The third electron miniband of a GaAs/AlGaAs superlattice with eight layers in 33.2 nm

At zero in-plane momentum, an electron's envelope u(z) has H = −(d/dz) p (d/dz) + V, with p = (38.1/m) meV nm² for a relative mass m. These model layers repeat without end:

layer | material | d (nm) | V (meV) | m
1 | Al0.4Ga0.6As | 1.2 | 330 | 0.1
2 | GaAs | 6 | 0 | 0.067
3 | Al0.3Ga0.7As | 2 | 250 | 0.092
4 | GaAs | 7 | 0 | 0.067
5 | Al0.2Ga0.8As | 2.5 | 165 | 0.084
6 | GaAs | 6 | 0 | 0.067
7 | Al0.3Ga0.7As | 1.5 | 250 | 0.092
8 | GaAs | 7 | 0 | 0.067

Enclose miniband 3 for all Bloch vectors, in meV.

All bounds are rounded outwards (lower ones down, upper ones up). Widths, gaps and percentages come from the printed bounds.

A free (Neumann) cut lets u jump, so it can only lower the levels. A hard (Dirichlet) one forces u = 0, and can only raise them. Neither leaves any dependence on the Bloch vector. Cutting all eight interfaces leaves boxes with levels V + p(jπ/d)², from j = 0 if free and j = 1 if hard. Here p ≈ 381, 569, 414.13, 569, 453.6, 569, 414.13, 569 and pπ²/d² ≈ 2611, 156, 1022, 115, 716, 156, 1817, 115. Rounded outwards, the free levels start 0, 0, 0, 0 and the hard ones 115, 115, 156, 156.

Cutting through the middles of layers 1, 3, 5 and 7 leaves four wells.

between layers | lowest free levels ≥ | lowest hard levels ≤
1 and 3 | 42.7 | 89.1
3 and 5 | 34.2, 145.8 | 62.8, 253.8
5 and 7 | 37.6, 171.5 | 82.9, 335.5
7 and 1 | 33.2, 157.1 | 73.8, 297.5

Sorted, these put miniband 3 in [37.6, 82.9] and miniband 4 above 42.7, which doesn't separate them.

Each level is certified by a count. A layer's solution with end values u and w gives ⟨H − E⟩ = a(u² + w²) − 2buw, where q = √(|E − V|/p), a = pq cot qd and b = pq/sin qd (hyperbolic if E < V). Adding these forms gives an exact Schur complement, a cyclic matrix in which neighbouring interfaces couple by −b (the last by +b if u is antiperiodic). So the levels below E number Σ ⌊qd/π⌋, over layers with E > V, plus that matrix's negative pivots (Wittrick–Williams).

By Floquet theory the bottom of miniband 3 is the third periodic level. At E = 56.5, with p and q unrounded in the later columns:

layer | E − V | q | qd | a | b
1 | −273.5 | 0.8473 | 1.017 | 420.03 | 268.75
2 | 56.5 | 0.3152 | 1.891 | −59.49 | 188.86
3 | −193.5 | 0.6836 | 1.367 | 322.40 | 154.30
4 | 56.5 | 0.3152 | 2.206 | −132.25 | 222.76
5 | −108.5 | 0.4891 | 1.223 | 263.95 | 143.03
6 | 56.5 | 0.3152 | 1.891 | −59.49 | 188.86
7 | −193.5 | 0.6836 | 1.025 | 366.67 | 233.05
8 | 56.5 | 0.3152 | 2.206 | −132.25 | 222.76

From the interface before layer 1, the diagonal is 287.78, 360.54, 262.91, 190.15, 131.70, 204.46, 307.18, 234.42 and the corner entry −222.76. These rounded entries have pivots 288, 110, −62.6, 570, 44.7, −253, 448, 10.8, of the same signs as the exact ones, so the count is 0 + 2 = 2 and the bottom is above 56.5.

The top of miniband 3 is the third antiperiodic level. At E = 65.5:

layer | E − V | q | qd | a | b
1 | −264.5 | 0.8332 | 1.000 | 416.86 | 270.18
2 | 65.5 | 0.3394 | 2.036 | −96.95 | 215.98
3 | −184.5 | 0.6675 | 1.335 | 317.56 | 156.32
4 | 65.5 | 0.3394 | 2.376 | −200.68 | 278.42
5 | −99.5 | 0.4684 | 1.171 | 257.64 | 145.76
6 | 65.5 | 0.3394 | 2.036 | −96.95 | 215.98
7 | −184.5 | 0.6675 | 1.001 | 362.71 | 234.84
8 | 65.5 | 0.3394 | 2.376 | −200.68 | 278.42

From the interface before layer 1, the diagonal is 216.18, 319.91, 220.61, 116.88, 56.96, 160.69, 265.76, 162.03 and the corner entry 278.42. These rounded entries have pivots 216, −17.8, 2847, 108, −659, 193, 24.0, −30.6, of the same signs as the exact ones, so the count is 0 + 3 = 3 and the top is below 65.5.

Bisecting on the same count gives the levels for each choice of cut:

cut at | bottom ≥ | top ≤ | excess over the last row's width | time
every interface | 0 | 156 | 1657% | –
every barrier | 37.6 | 82.9 | 410% | 0.5 s
middle of layer 1 only | 52.4 | 71.1 | 111% | 0.1 s on average
middle of layer 2 only | 56.5 | 67.3 | 22% | –
middle of layer 3 only | 54.7 | 65.5 | 22% | –
middle of layer 4 only | 47.7 | 71.5 | 168% | –
middle of layer 5 only | 52.6 | 65.9 | 50% | –
middle of layer 6 only | 56.4 | 70.3 | 57% | –
middle of layer 7 only | 51.7 | 70.1 | 107% | –
middle of layer 8 only | 47.2 | 66.2 | 114% | –
no cut | 56.55 | 65.43 | – | 0.1 s

The free cut in layer 7 loses about 4.9 at the bottom. Adding γu² just after it and subtracting γu² just before it changes nothing in the uncut crystal, but makes the bound 55.43 at γ = −120, 56.55 at γ = −240 and 55.05 at γ = −480 meV nm. These γ are chosen from the uncut crystal's edge state, as about half, once and twice its p(du/dz)/u ≈ −241 there.

With no cut, the bottom is also at most 56.56 and the top at least 65.42, so the width lies in [8.86, 8.88]. Miniband 2 ends in [47.24, 47.25], so the gap below lies in [9.30, 9.32]. Miniband 4 starts in [71.55, 71.56], so the gap above lies in [6.12, 6.14].